How much charge puts MgH¹²⁺'s 2pπ level at −200/9?

An electron in ℝ³ has H = −½Δ − λ(12/r_A + 1/r_B) in atomic units, with A and B fixed 0.6 apart. 2pπ is the lowest level with axial angular momentum 1. We enclose the coupling λ at which its energy is −200/9.

Bounds are rounded outwards (lower ones down, upper ones up), and the denominator ⟨P·WP⟩ is rounded down. Gaps come from the printed bounds.

Put ξ = (r_A+r_B)/0.6, η = (r_B−r_A)/0.6 and ψ = (x+iy)e^(−2ξ)P(ξ,η), with AB along z. Times 2r_Ar_B, the equation becomes LP = λWP, with W = 7.8ξ + 6.6η ≥ 1.2 and
LP = −(ξ²−1)(P_ξξ − 4P_ξ) − 4ξ(P_ξ − 2P) − (1−η²)(P_ηη − 4P) + 4ηP_η.
L is symmetric for the weight [(ξ²−1)(1−η²)]e^(−4ξ), under which ξ and η are independent, with ⟨ξ⟩ = 31/20, ⟨ξ²⟩ = 51/20, ⟨η²⟩ = 1/5, ⟨η⁴⟩ = 3/35, ⟨η⁶⟩ = 1/21, ⟨η⁸⟩ = 1/33, ⟨η¹⁰⟩ = 3/143 and ⟨η¹²⟩ = 1/65.

λ is the lowest eigenvalue of this problem, and Temple's bound needs a floor ρ under the second. The values of 1/λ are the eigenvalues of the attraction relative to −½Δ + 200/9. For one charge Z they are (3/20)Z times 1/2 (once), 1/3, 1/4, …, from hydrogen's levels at m = 1. By Weyl's inequality, the sum's second is at most A's second plus B's first. So 1/λ₂ ≤ (9/5)(1/3) + (3/20)(1/2), and ρ = 40/27 will do. Adding the two top ones already gives λ ≥ 40/39.

L acts as
L(1) = 4 + 8ξ − 4η²,
L(η) = 8η + 8ξη − 4η³,
L(η²) = −2 + 14η² + 8ξη² − 4η⁴,
L(η³) = −6η + 22η³ + 8ξη³ − 4η⁵,
L(η⁴) = −12η² + 32η⁴ + 8ξη⁴ − 4η⁶,
so P = 5 + 9η + 9η² + 6η³ + 2η⁴ has LP = 2 + 40ξ + 36η + 72ξη + 82η² + 72ξη² + 96η³ + 48ξη³ + 28η⁴ + 16ξη⁴ − 24η⁵ − 8η⁶ and WP = 39ξ + 33η + 70.2ξη + 59.4η² + 70.2ξη² + 59.4η³ + 46.8ξη³ + 39.6η⁴ + 15.6ξη⁴ + 13.2η⁵.
Then ⟨P·LP⟩/⟨P·WP⟩ ≈ 1358.669/1269.674, the mean, is between 1.07009 and 1.0701, so λ ≤ 1.0701. The residual f = LP − 1.07WP is
2 − 1.73ξ + 0.69η − 3.114ξη + 18.442η² − 3.114ξη² + 32.442η³ − 2.076ξη³ − 14.372η⁴ − 0.692ξη⁴ − 38.124η⁵ − 8η⁶.
Averaged over η, f² is about 26.417 − 30.018ξ + 9.6568ξ², and its exact coefficients give ⟨f²⟩ ≤ 4.52. The variance is at most ⟨f²/W⟩/⟨P·WP⟩, and W ≥ 1.2 puts that under 4.52/(1.2×1269.674) ≤ 0.00297. Temple's bound, mean − variance/(ρ − mean), is λ ≥ 1.07009 − 0.00297/(40/27 − 1.0701) ≥ 1.0628.

Goerisch's device recovers what W ≥ 1.2 wastes: for any polynomial w, ⟨f²/W⟩ ≤ 2⟨fw⟩ − ⟨Ww²⟩ + ⟨(f−Ww)²⟩/1.2. From 3.77 at w = 0, the best w of degrees (0,1) in ξ and η gives 3.63 (λ ≥ 1.06314), (1,2) gives 2.59 (λ ≥ 1.06513), (1,4) gives 0.660 (λ ≥ 1.06882), (2,6) gives 0.307 (λ ≥ 1.06950) and (4,8) gives 0.296 (λ ≥ 1.06952).

At w = 0, dropping any term but the 5 from 5 + 9η + 9η² + 6η³ + 2η⁴ leaves only λ ≤ 1.20 without 9η, only λ ≤ 1.13 without 9η², [0.62, 1.09] without 6η³ and [1.021, 1.072] without 2η⁴.

Lehmann's method maximizes Temple's bound over all P of given degrees in ξ and η, still with ρ = 40/27. The small w has the same degrees as P, and the large w, which the gap refers to, one more in ξ and two more in η. Each row raises whichever degree turns out to help more.
degrees | λ ≥ (small w) | λ ≥ (large w) | λ ≤ | gap/λ | time
(0,0) | none | 0.539 | 1.291 | 70% | 1 ms
(0,1) | 0.662 | 1.024 | 1.117 | 8.7% | 2 ms
(0,2) | 1.012 | 1.060 | 1.077 | 1.6% | 3 ms
(0,3) | 1.0585 | 1.0677 | 1.0706 | 0.27% | 4 ms
(0,4) | 1.06681 | 1.06947 | 1.07000 | 0.050% | 6 ms
(0,5) | 1.06775 | 1.06966 | 1.06997 | 0.029% | 7 ms
(1,5) | 1.069718 | 1.069831 | 1.069860 | 0.0027% | 20 ms
(2,5) | 1.069811 | 1.069844 | 1.069857 | 0.0012% | 60 ms
(2,6) | 1.0698459 | 1.0698539 | 1.0698559 | 0.00019% | 80 ms

By scaling, charges 12 and 1 at the distance 0.6λ have the energy (−200/9)/λ². By the virial theorem, distance times energy falls as they part, so MgH¹²⁺ at 0.6 has 2pπ above (−200/9)/1.069853 ≥ −20.78.